Frustrating spins 1 and 5/2 on an elongated triangular pyramid

Sites 1, 2, 3, 5, 7 have spin s = 1; sites 4, 6 have spin s = 5/2. H = Σ J Sᵢ·Sⱼ over 12 bonds:
J = 2 on 1–7, 2–7, 3–7
J = 1 on 1–4, 3–6, 4–5, 5–6
J = x on 1–2, 1–3, 2–3, 2–5, 4–6
As x rises from 0, bound the first point x* at which the ground state's total spin changes.

Bounds are rounded outwards (lower ones down, upper ones up), and the intercepts and slopes of the states' lines are rounded up. Percentages come from the printed bounds.

Write H = A + xB. For x ≤ 0, Lieb–Mattis applies to the sublattices {1,2,3,5} and {4,6,7}, of spins 4×1 = 4 and 2×5/2 + 1 = 6, so S = 2. Let E be the lowest energy with S = 2, and F that of the other 10 sectors. Certified diagonalization (<0.1 s) gives, at x = 0:
S | multiplets | energy ≥ | slope ⟨B⟩ ≤
0 | 51 | −16.895 | −0.254
1 | 140 | −18.418 | 4.051
2 | 195 | −19.936 | 9.501
3 | 210 | −18.928 | 8.492
4 | 190 | −17.143 | 8.048
5 | 147 | −14.390 | 8.492
The 5 sectors left out have energy ≥ −10.761.

Split B into solvable pieces, with S(…) summing spins:
  0.5 S(1,2,3)² ≥ 0
  S₂·S₅ ≥ −1×(1 + 1) = −2
  S₄·S₆ ≥ −(5/2)×(5/2 + 1) = −8.75
Subtract the squares' s(s+1) terms, 1.5×2 = 3. So B ≥ −2 − 8.75 − 3 = −13.75. By Weyl, F ≥ −18.928 − 13.75x while E's state at x = 0 gives E ≤ −19.935 + 9.501x, so x* ≥ 1.007/23.251 ≥ 0.0433.

E and F are concave, so they lie above their chords and below their states' lines ⟨A⟩ + x⟨B⟩. The spin holds while one of E's lines is under F's chords, and has changed once one of F's lines is under E's chords. A coarse scan first finds the spin changed at x = 0.5, so start there.
x = 0.5: E ≥ −16.692 with line −16.364 − 0.653x, and F ≥ −17.681 (S = 0) with line −15.753 − 3.852x.
  −19.935 + 9.501x minus F's chord is −1.007 at 0 and 2.4965 at 0.5, so x* ≥ 0.5×1.007/3.5035 ≥ 0.14.
  −15.753 − 3.852x minus E's chord is 4.183 at 0 and −0.987 at 0.5, so x* ≤ 0.5×4.183/5.17 ≤ 0.41.
x = 0.3: E ≥ −17.221 with line −19.698 + 8.261x, and F ≥ −17.387 (S = 1) with line −18.134 + 2.496x.
  −19.698 + 8.261x minus F's chord is −0.77 at 0 and 0.1673 at 0.3, so x* ≥ 0.3×0.77/0.9373 ≥ 0.246.
  −18.134 + 2.496x minus E's chord is 1.802 at 0 and −0.1642 at 0.3, so x* ≤ 0.3×1.802/1.9662 ≤ 0.275.
x = 0.26: E ≥ −17.5576 with line −19.7894 + 8.5844x, and F ≥ −17.4933 (S = 1) with line −18.2336 + 2.8476x.
  [0, 0.26] is safe: at worst, at 0.26, −17.557 < −17.494.
  −19.7894 + 8.5844x minus F's chord is −0.064156 at 0.26 and 0.17292 at 0.3, so x* ≥ 0.26 + 0.04×0.064156/0.237076 ≥ 0.2708.
  −18.2336 + 2.8476x minus E's chord is 0.064376 at 0.26 and −0.15832 at 0.3, so x* ≤ 0.26 + 0.04×0.064376/0.222696 ≤ 0.2716.

So 0.2708 ≤ x* ≤ 0.2716. The width is 0.30% of the lower end, and Weyl's bound reached 16% of that end. To first order in x, S = 1 would cross at (−18.418 + 19.936)/(9.501 − 4.051) ≈ 0.279. Classical spins start to cant near 0.265. Further diagonalization finds a ground state with S = 1 at x = 0.273; S = 0 at x = 0.5, 1 and 1.5; S = 1 at x = 2, 3, 5 and 10.